Two qubits with Heisenberg exchange, and one mode with transverse coupling

With Pauli matrices X, Y, Z and an untruncated oscillator a, in units of a's quantum,
H = 0.5(X₁X₂ + Y₁Y₂ + Z₁Z₂) + a†a + 0.6(X₁ − X₂)(a + a†).
Bound the ground energy E from below, by sums of squares and by constraints on the ground state's moments.

Bounds are rounded outwards (lower ones down, upper ones up). Gaps and percentages come from the printed numbers, unless stated otherwise.

H is real and commutes with X₁X₂, Y₁Y₂(−1)^(a†a) and the relabelling (2 → 1, 1 → 2, a → −a). A Ritz state with up to 12 quanta gives E ≤ −2.22176, which is S ≈ 0.722 below the uncoupled level at −1.500. Dropping the square A†A with A = 0.6(X₁ − X₂) + a leaves −0.72 + 1.22X₁X₂ + 0.5(Y₁Y₂ + Z₁Z₂), so E ≥ −2.9400, a gap of 0.99 S.

Any other squares A†A may be dropped too, if what remains acts on the qubits alone. Letting A combine a, a† and qubit operators of the same symmetry gives −2.3811, closing 78% of that gap. Further terms in A, the best pair first, with the runners-up in brackets:
Y₁Y₂a and Y₁Y₂a†: −2.2749, 93% closed (in their place, the pair with Z₁Z₂a would reach about −2.2749 and that with X₁X₂a −2.3811).

Rounded, such a certificate is H = R + Σ Qᵢⱼvᵢ†vⱼ, with Q positive semidefinite and given by its lower triangle:
v = (X₁ − X₂, i(Y₁Z₂ − Z₁Y₂), a, a†, Y₁Y₂a, Y₁Y₂a†),
Q = [0.211; −0.137, 0.211; 0.246, −0.054, 0.452; 0.054, −0.054, 0, 0.048; −0.054, 0.246, 0.048, 0, 0.452; −0.054, 0.054, 0, −0.048, 0, 0.048].
Expanding reproduces H's terms with oscillators, here up to adjoints and relabelling:
X₁a: 0.246 + 0.054 + 0.246 + 0.054 = 0.6
a†a: 0.452 + 0.048 + 0.452 + 0.048 = 1
iY₁Z₂a: 0.054 − 0.054 + 0.054 − 0.054 = 0
Y₁Y₂a†a: 2·0.048 − 2·0.048 = 0
What remains is R = −0.94 + 1.344X₁X₂ + 0.048(Y₁Y₂ − Z₁Z₂), whose lowest eigenvalue gives E ≥ −2.284. This short version closes 91% of the first gap.

Allowing every A that is linear in the oscillator is the same as minimizing ⟨H⟩ over moments of degree 2 with all ⟨A†A⟩ ≥ 0, and gives −2.2749. An eigenstate also has ⟨[H, O]⟩ = 0, which that optimum violates. For example, with shares from unrounded bounds:
[H, X₁a] = −0.6 + 0.6X₁X₂ − X₁a + i(Y₁Z₂a − Z₁Y₂a) has the mean 0.14. Imposed alone, it closes 32% of what is left.
[H, iY₁Z₂a] = −0.6(Y₁Y₂ + Z₁Z₂) + X₁a − X₂a − iY₁Z₂a − 1.2(Y₁Y₂a² + Y₁Y₂a†a + Z₁Z₂a² + Z₁Z₂a†a) has the mean 0.14. Imposed alone, it closes 1.0% of what is left.
A ground state has ⟨O†[H, O]⟩ ≥ 0 as well, since O cannot lower its energy. One case limits the fourth moment:
O = a²: ⟨1.2(X₁a†²a − X₂a†²a) + 2a†²a²⟩ ≤ 0.

In the table O runs over the products whose commutator fits the degree, and ⟨Oᵢ†[H, Oⱼ]⟩ is a positive matrix.
constraints | moments | lower bound | gap/S | time
degree 2: squares | 13 | −2.2749 | 0.074 | 8 ms
and [H, O] | 13 | −2.2359 | 0.020 | 9 ms
and O†[H, O] | 13 | −2.2359 | 0.020 | 20 ms
degree 4: squares alone | 29 | −2.2749 | 0.074 | 20 ms
and O†[H, O] for O = a² | 29 | −2.2286 | 0.0095 | 20 ms
and [H, O] | 29 | −2.2240 | 0.0031 | 20 ms
and O†[H, O] | 29 | −2.22253* | 0.0011 | 40 ms
*Proved, but the solver was too inaccurate to tell whether these constraints give more.
Squares of degree 4 alone gain nothing, as their quartic terms cannot cancel. The solver's residuals are bounded with the ground state's ‖aᵏψ‖ ≤ 1.2ᵏ, which follows from taking those powers for O. Maximizing ⟨H⟩ under the last row's constraints gives E ≤ −2.2153 with no trial state.

With ⟨H⟩ held below the Ritz bound, the sixth row encloses these moments of the equal mixture of ground states:
moment | first row's optimum (uncertified) | proved
⟨X₁X₂⟩ | −1.000 | [−1.000, −0.998]
⟨Y₁Y₂⟩ | −0.498 | [−0.52, −0.50]
⟨Z₁Z₂⟩ | −0.498 | [−0.52, −0.50]
⟨X₁a⟩ | −0.945 | [−0.87, −0.84]
⟨a²⟩ | 1.134 | [1.01, 1.05]
⟨a†a⟩ | 0.990 | [0.83, 0.87]